Weighted clusters for the spin-1/2 Heisenberg model on the deltoidal trihexagonal lattice, J = (1, −0.8)

Spins 1/2 sit on the infinite deltoidal trihexagonal lattice (the dual of the tiling 3.4.6.4). Its 2D cell has six sites (A, B1 to B3, C1, C2), and B1(−1,1) is B1 shifted by (−1,1) cells. Each cell's twelve bonds form two symmetry classes:
class 1, J₁ = 1: A–B1, A–B1(−1,1), A–B2, A–B2(−1,0), A–B3, A–B3(0,1) (making a connected net)
class 2, J₂ = −0.8: B1–C1, B1–C2, B2–C1(0,1), B2–C2, B3–C1, B3–C2(−1,0) (making a connected net)
H = Σ J Sᵢ·Sⱼ counts each bond once, with ħ = 1. Bound the ground-state energy per site, e.

Bounds are rounded outwards (lower ones down, upper ones up). Gaps and percentages come from the printed numbers.

Let c₁, c₂ be the means of ⟨S·S⟩ over each class. Then e = c₁ − 0.8 c₂. Adding angular momenta shows −c₂ ≥ −1/4 on a bond and 6c₁ ≥ −2 on a six-arm star (A, B1, B2, B3, B2(−1,0), B3(0,1), B1(−1,1)). Multiplying by 0.8 and 1/6 and summing gives e ≥ −0.5334.

Any state bounds e from above. These repeat a unit along the given cell vectors, perhaps with commuting or disjoint gates on top, so that interval arithmetic can evaluate them on the infinite lattice.
optimized unit | repeated by | e ≤
six unentangled spins | (1,0) (0,1) | −0.45 + 10⁻⁶
six spins with 12 commuting gates exp(−iθSᶻSᶻ), one a bond, in local axes | (1,0) (0,1) | −0.5080
one 16-site and two 1-site clusters | (1,1) (1,−2) | −0.4926
one 16-site and two 1-site clusters joined by three 4-site and one 3-site gate | (1,0) (1,−3) | −0.5113

For Anderson's cluster bound, spread one cell's total couplings, 6 for c₁ and −4.8 for c₂, over the matching terms in a cluster, to make an operator W. Averaged over its symmetry copies, ⟨W⟩ = 6e in the ground state, so e ≥ λ/6 for its lowest eigenvalue λ. The weights can be tuned, and other terms added with weights that cancel over equivalent places, since neither changes that average. These are six of 48 clusters tried with tuned weights, each the best trade-off of bound and simplicity in its size range, except V, picked as a weaker contrast:
I, a square with two of its nine neighbours: A, B1, C1, B3, B2, B2(−1,0)
II, a square with four of its nine neighbours: A, B1, C1, B3, B2, B2(−1,0), B3(0,1), B1(−1,1)
III, a class-1 bond with seven of its eight neighbours and two further sites: A, B1, B1(−1,1), C1, C2, B2, B3, B2(−1,0), B3(0,1), C1(−1,1), C2(−1,1)
IV, A with its six neighbours and six further sites: A, B1, B2, B3, B2(−1,0), B3(0,1), B1(−1,1), C1, C2, C1(0,1), C2(−1,0), C1(−1,1), C2(−1,1)
V, C1 with its three neighbours and nine further sites: C1, B1, B3, B2(0,−1), A, A(0,−1), A(1,−1), B2, B1(−1,0), B1(0,−1), B2(−1,0), B3(1,0), B3(1,−1)
VI, A with its six neighbours and eight further sites: A, B1(−1,1), B1, B2(−1,0), B3(0,1), B2, B3, C1(0,1), C2(−1,0), A(−1,1), C1(−1,1), C2(−1,1), A(1,−1), C1, C2

The table has certified lower bounds on e, with the number of free weights in brackets. The gap is from a row's best bound to the best trial state's energy, relative to that energy's magnitude, 0.5113.
cluster | sites | bonds by class | equal weights | tuned weights | added pair terms | added four-site terms | gap | seconds
I | 6 | 4+2 | −0.5650 | −0.5638 (1) | −0.5638 (2) | −0.5638 (3) | 10% | <0.1
II | 8 | 6+2 | −0.5288 | −0.5281 (2) | −0.5281 (8) | −0.5281 (51) | 3.3% | 0.3
III | 11 | 6+8 | −0.5260 | −0.5259 (2) | −0.5259 (7) | −0.5259 (92) | 2.9% | 0.5
IV | 13 | 6+12 | −0.5255 | none free | none free | none free | 2.8% | 0.2
V | 13 | 12+3 | −0.5559 | −0.5496 (1) | −0.5470 (4) | −0.5469 (28) | 7.0% | 2
VI | 15 | 8+12 | −0.5627 | −0.5249 (4) | −0.5182 (16) | not run | 1.3% | 9
On VI, tuned weights close 74% of the gap from −0.5627 and added pair terms 13%. The 11 sites of III beat the 13 of V by 0.021.

Number the sites of III from 1 to 11. Equal weights put 1 for c₁ on 1–2, 1–3, 1–6, 1–7, 1–8, 1–9; −0.6 for c₂ on 2–4, 2–5, 3–10, 3–11, 4–7, 5–6, 8–10, 9–11. For total Sᶻ = 5/2, 7/2, 9/2, 11/2, W's lowest levels are −3.1556, −3.1556, −3.1556, 0.3000, and no other sector goes below the least of them. Interval Cholesky factorization proves W ≥ −3.1557, so e ≥ −0.5260.

The best lower bound is the table's entry for VI with added pair terms, whose certificate isn't printed. So −0.5182 ≤ e ≤ −0.5113, which is 0.0613 to 0.0682 below the unentangled state's −0.45. Quantum Monte Carlo on 864 sites at temperature 1/40 gives an uncertified −0.5126 ± 0.0001, 81% of the way from the lower bound to the upper.
uncertified mean | optimum of cluster VI | best trial state | difference × coefficient in e
c₁ | −0.3276 | −0.3206 | 0.0070
c₂ | 0.2382 | 0.2385 | −0.0002
The last column adds up to 0.0068, which differs from cluster VI's gap of 0.0069 owing to rounding.

Reusing cluster IV, without added terms, at other values of J₂ gives these bounds, beside its uncertified means:
J₂ | e ≥ | c₁ | c₂
−1.4 | −0.6713 | −0.33 | 0.24
−1.2 | −0.6226 | −0.33 | 0.24
−1 | −0.5740 | −0.33 | 0.24
−0.6 | −0.4772 | −0.33 | 0.24
−0.4 | −0.4291 | −0.33 | 0.24
0 | −0.3334 | −0.33 | −0.04
Used as a trial state at another J₂, the original ground state has energy e + (c₂)(J₂ + 0.8), which can't be below that row's bound. Since e ≤ −0.5113, J₂ = 0 gives c₂ ≥ (−0.3334 + 0.5113)/0.8 ≥ 0.222.